Zero-point energy of singlet HSiCl with the exact kinetic energy

In singlet HSiCl, let ρ₁ and ρ₂ be the vectors from the central Si to H and Cl, in units of 1.526 and 2.095 Å, and θ the angle between them. Put uᵢ = 1/|ρᵢ|, zᵢ = 1 − uᵢ and d = cos θ + 0.087. With the commonest isotopes and the centre of mass removed, in cm⁻¹,

H = −7.183∇₁² − 0.1098∇₂² − (0.5087∇₁ + 0.3705∇₂)² + V₁ + V₂ + (7.183u₁² + 0.1098u₂²)(3000d² + 770d³) + W,
V₁ = 135000z₁² − 28000z₁³ + 10000z₁⁶,
V₂ = 262000z₂² − 426000z₂³ + 30000000z₂⁶,
W = 8600z₁z₂ + 4200z₁u₁d − 18000z₂u₁d.

The potential was fitted to B3LYP/def2-TZVPP gradients near equilibrium, except for the sixth powers, which were added to keep each Vᵢ above most of its quadratic term. The rounded numbers define H. Bound the lowest of its levels E₀ ≤ E₁ ≤ … with zero angular momentum. All claims are about this model, not about experiment.

Bounds, including any figure marked "at least", are rounded outwards (lower ones down, upper ones up), and the coefficients of inequalities in the safe direction. Gaps and percentages come from the printed bounds.

Three steps lead to a solvable operator below H. The term with the sum of gradients is the central Si atom's kinetic energy, which is nonnegative and is dropped. By Sturm's theorem V₁ ≥ 116000z₁² and V₂ ≥ 213000z₂². And completing squares, 8600z₁z₂ ≥ −1300z₁² − 14300z₂², 4200z₁u₁d ≥ −2800z₁² − 220·7.183u₁²d² and −18000z₂u₁d ≥ −51300z₂² − 220·7.183u₁²d²; the bend on the other bond is lowered by the same 440d², to match.

At zero angular momentum ψ depends only on the lengths ρᵢ and on c = cos θ, and on ρ₁ρ₂ψ each −∇ᵢ² acts as −∂²/∂ρᵢ² + uᵢ²L², with L² = −∂_c(1 − c²)∂_c. What is left therefore separates, since both bonds see the same angular operator L² + 2560d² + 770d³. Its lowest levels λ are at least 49.57 and 148.92, as found in Legendre polynomials with the potential among high degrees replaced by its minimum.

Each bond is then a Kratzer problem k(−∂²/∂ρ² + λu²) + Dz², with levels D(1 − g/n²) for g = D/k and n = v + ½ + √(g + λ + ¼), v = 0, 1, …. For Si–H, k = 7.183 and D = 116000 − 1300 − 2800 = 111900, so g ≈ 15578.4 and the lowest has n − √g ≈ 0.699418 and an energy of at least 1243.64. For Si–Cl, k = 0.1098 and D = 213000 − 14300 − 51300 = 147400, so g ≈ 1342440 and the lowest has n − √g ≈ 0.521499 and an energy of at least 132.59. Adding the two bonds' energies at the same λ, for quanta (v₁, v₂, angular), gives E₀ ≥ 1376.23 from (0, 0, 0), E₁ ≥ 1630 from (0, 1, 0), E₂ ≥ 1883.11 from (0, 2, 0) and E₃ ≥ 2083.36 from (0, 0, 1) (100 ms).

That bound on E₀ is 266.9 under the best upper bound below, or 16% of E₀. In the best trial state below (uncertified), the central atom's kinetic energy accounts for 93.8 of it, the lowered stretching curves for 92.5 and the cross terms for 72.5; the other 8.1 is gained by relaxing the state.

Temple's inequality needs a bound on E₁ above E₀ ≈ 1643.1, and 1630 is below it. Call the separable operator H₀. The levels of H₀ + t(H − H₀) rise with t, so a lower bound at one t holds at all larger t, and for H. If at some t a level's Ritz value is under the known bound on the next, Lehmann's method bounds that level and all lower ones from below. Starting from the separable state (0, 2, 0), with 520 functions (29 s):

t | known | Ritz value of the level beneath, at this t | new bounds
0.44 | E₂ ≥ 1883.11 | 1859.5 | E₁ ≥ 1859.5

Now take ρ₁^135.6 exp(−135ρ₁) ρ₂^1031.2 exp(−1030ρ₂) (1 − cos θ)^29(1 + cos θ)^24 times a polynomial in ρ₁, ρ₂ and cos θ. All integrals are rational multiples of its norm (4.2 s). The Ritz energy ε is an upper bound, and with E₁ ≥ 1859.5 and the variance σ², Temple's lower bound is ε − σ²/(1859.5 − ε), provided that the denominator is positive.

degree | functions | ε | σ² | Temple's bound | gap/E₀
0 | 1 | 1650 | 8345 | 1609 | 2.5%
2 | 10 | 1643.6 | 1128 | 1638.3 | 0.32%
4 | 35 | 1643.13 | 54.73 | 1642.86 | 0.016%
6 | 84 | 1643.107 | 4.537 | 1643.085 | 0.0013%
8 | 165 | 1643.1053 | 0.4859 | 1643.1029 | 0.00015%
10 | 286 | 1643.10516 | 0.06453 | 1643.10485 | 1.9×10⁻⁵%

So 1643.10485 ≤ E₀ ≤ 1643.10516 for singlet HSiCl. The harmonic frequencies of this H are 2005.9, 812.4 and 503.5, and half their sum, 1660.9, is too high by at least 17. The best state has ⟨z₁⟩ = 0.0114, ⟨z₂⟩ = 0.00186 and ⟨d⟩ = −0.0043, uncertified.

Gaps and ratios use the printed bounds unless stated. Intermediate decimals and uncertified values are each rounded from full precision. The final lower bound is the row of degree 10.